Three qubits on a triangle with antisymmetric exchange, and two modes with anisotropic and transverse coupling

With Pauli matrices X, Y, Z and untruncated oscillators a and b, in units of a's quantum,
H = 0.25(Z₁ + Z₂ + Z₃) + X₁Z₂ − Z₁X₂ − X₁Z₃ + Z₁X₃ + X₂Z₃ − Z₂X₃ + a†a + b†b + [(0.6(X₁ + X₂ + X₃) − 0.3i(Y₁ + Y₂ + Y₃))a† + h.c.] + 0.3(X₁ − X₃)(b + b†).
Bound the ground energy E from below, by sums of squares and by constraints on the ground state's moments.

Bounds are rounded outwards (lower ones down, upper ones up). Gaps and percentages come from the printed numbers, unless stated otherwise.

H is real. A Ritz state with up to 10 quanta gives E ≤ −3.75047702, which is S ≈ 0.277 below the uncoupled level at −3.473. Dropping the squares A†A with A = 0.6(X₁ + X₂ + X₃) − 0.3i(Y₁ + Y₂ + Y₃) + a and A†A with A = 0.3(X₁ − X₃) + b leaves −1.53 − 0.11(Z₁ + Z₂ + Z₃) − 0.72(X₁X₂ + X₂X₃) + X₁Z₂ − Z₁X₂ − X₁Z₃ + Z₁X₃ + X₂Z₃ − Z₂X₃ − 0.18(Y₁Y₂ + Y₁Y₃ + Y₂Y₃) − 0.54X₁X₃, so E ≥ −4.1668, a gap of 1.5 S.

Any other squares A†A may be dropped too, if what remains acts on the qubits alone. Letting A combine a, a†, b, b† and qubit operators of the same symmetry gives −3.7779, closing 93% of that gap. Further terms in A, the best pair first, with the runners-up in brackets:
X₂a and X₂a†: −3.7676, 96% closed (in their place, the pair with X₂b would reach about −3.7676 and that with Z₁a −3.7685).
Z₁Z₃b and Z₁Z₃b†: −3.7621, 97% closed (in their place, the pair with Z₁X₂Z₃a would reach about −3.7632 and that with Y₁Y₂Z₃a −3.7632).
Y₁X₂Y₃a and Y₁X₂Y₃a†: −3.7576, 98% closed (in their place, the pair with X₁X₂X₃a would reach about −3.7576 and that with X₁X₃b −3.7584).
iZ₁Y₂Z₃a and iZ₁Y₂Z₃a†: −3.7560, 99% closed (in their place, the pair with iX₁Y₂X₃a would reach about −3.7562 and that with Z₁Z₂Z₃a −3.7564).

Allowing every A that is linear in the oscillators is the same as minimizing ⟨H⟩ over moments of degree 2 with all ⟨A†A⟩ ≥ 0, and gives −3.750567. An eigenstate also has ⟨[H, O]⟩ = 0, which that optimum violates. Of the most violated cases, these four gain most, with shares from unrounded bounds:
[H, Y₁Z₂Y₃b] = −0.3i(Y₁Z₂Z₃ − Z₁Z₂Y₃) − 2i(Y₁Z₃b − Z₁Y₃b) − 0.5i(X₁Z₂Y₃b + Y₁Z₂X₃b) − Y₁Z₂Y₃b − 0.6(Y₁X₂Y₃ab − Y₁X₂Y₃a†b) − 1.2i(Y₁Y₂Y₃ab + Y₁Y₂Y₃a†b − Y₁Z₂Z₃ab − Y₁Z₂Z₃a†b − Z₁Z₂Y₃ab − Z₁Z₂Y₃a†b) − 0.6i(Y₁Z₂Z₃b² + Y₁Z₂Z₃b†b − Z₁Z₂Y₃b² − Z₁Z₂Y₃b†b) has the mean 9.0e-4. Imposed alone, it closes under 1% of what is left.
[H, X₁Z₂X₃b] = 0.3(X₁Z₂ − Z₂X₃) + 2i(Y₁Z₂b − Z₂Y₃b) − X₁Z₂X₃b + 0.5i(X₁Z₂Y₃b + Y₁Z₂X₃b) − 0.6(X₁X₂X₃ab − X₁X₂X₃a†b − X₁Z₂Z₃ab + X₁Z₂Z₃a†b − Z₁Z₂X₃ab + Z₁Z₂X₃a†b) − 1.2i(X₁Y₂X₃ab + X₁Y₂X₃a†b) has the mean 6.6e-4. Imposed alone, it closes under 1% of what is left.
[H, X₁b] = −0.3 + 0.3X₁X₃ − X₁b + 0.5iY₁b − 2i(Y₁X₂b − Y₁X₃b) + 0.6(Z₁ab − Z₁a†b) has the mean 5.6e-4. Imposed alone, it closes under 1% of what is left.
[H, X₃b] = 0.3 − 0.3X₁X₃ − X₃b + 0.5iY₃b − 2i(X₁Y₃b − X₂Y₃b) + 0.6(Z₃ab − Z₃a†b) has the mean −5.6e-4. Imposed alone, it closes under 1% of what is left.
A ground state has ⟨O†[H, O]⟩ ≥ 0 as well, since O cannot lower its energy. The cases that limit the fourth moments are
O = a²: ⟨1.2(X₁a†²a + X₂a†²a + X₃a†²a) − 0.6i(Y₁a†²a + Y₂a†²a + Y₃a†²a) + 2a†²a²⟩ ≤ 0.
O = ab: ⟨0.3(X₁a†b†a − X₃a†b†a) + 0.6(X₁a†b†b + X₂a†b†b + X₃a†b†b) − 0.3i(Y₁a†b†b + Y₂a†b†b + Y₃a†b†b) + 2a†b†ab⟩ ≤ 0.
O = b²: ⟨0.6(X₁b†²b − X₃b†²b) + 2b†²b²⟩ ≤ 0.

In the table O runs over the products whose commutator fits the degree, and ⟨Oᵢ†[H, Oⱼ]⟩ is a positive matrix.
constraints | moments | lower bound | gap/S | time
degree 2: squares | 491 | −3.750567 | 3.2e-4 | 0.2 s
and [H, O] | 491 | −3.750519 | 1.5e-4 | 0.3 s
and O†[H, O] | 491 | −3.750519 | 1.5e-4 | 0.9 s
degree 4: squares alone | 2263 | −3.750567 | 3.2e-4 | 20 s
and O†[H, O] for O = a², ab, b² | 2263 | −3.7504845 | 2.7e-5 | 20 s
and [H, O] | 2263 | −3.7504802 | 1.1e-5 | 20 s
and O†[H, O] | 2263 | −3.75047706 | 1.4e-7 | 300 s
Squares of degree 4 alone gain nothing, as their quartic terms cannot cancel. The solver's residuals are bounded with the ground state's ‖aᵏψ‖ ≤ 2.7ᵏ and ‖bᵏψ‖ ≤ 0.6ᵏ, which follow from taking those powers for O.

With ⟨H⟩ held below the Ritz bound, the sixth row encloses these moments of the equal mixture of ground states:
moment | first row's optimum (uncertified) | proved
⟨Z₁⟩ | 0.261 | [0.25, 0.30]
⟨Z₂⟩ | −0.608 | [−0.645, −0.636]
⟨Z₃⟩ | 0.261 | [0.25, 0.30]
⟨X₁Z₂⟩ | −0.640 | [−0.6412, −0.6406]
⟨Z₁X₂⟩ | 0.529 | [0.5287, 0.5292]
⟨X₁Z₃⟩ | 0.522 | [0.5214, 0.5219]
⟨Z₁X₃⟩ | −0.522 | [−0.5219, −0.5214]
⟨X₂Z₃⟩ | −0.529 | [−0.5292, −0.5287]
⟨Z₂X₃⟩ | 0.640 | [0.6406, 0.6412]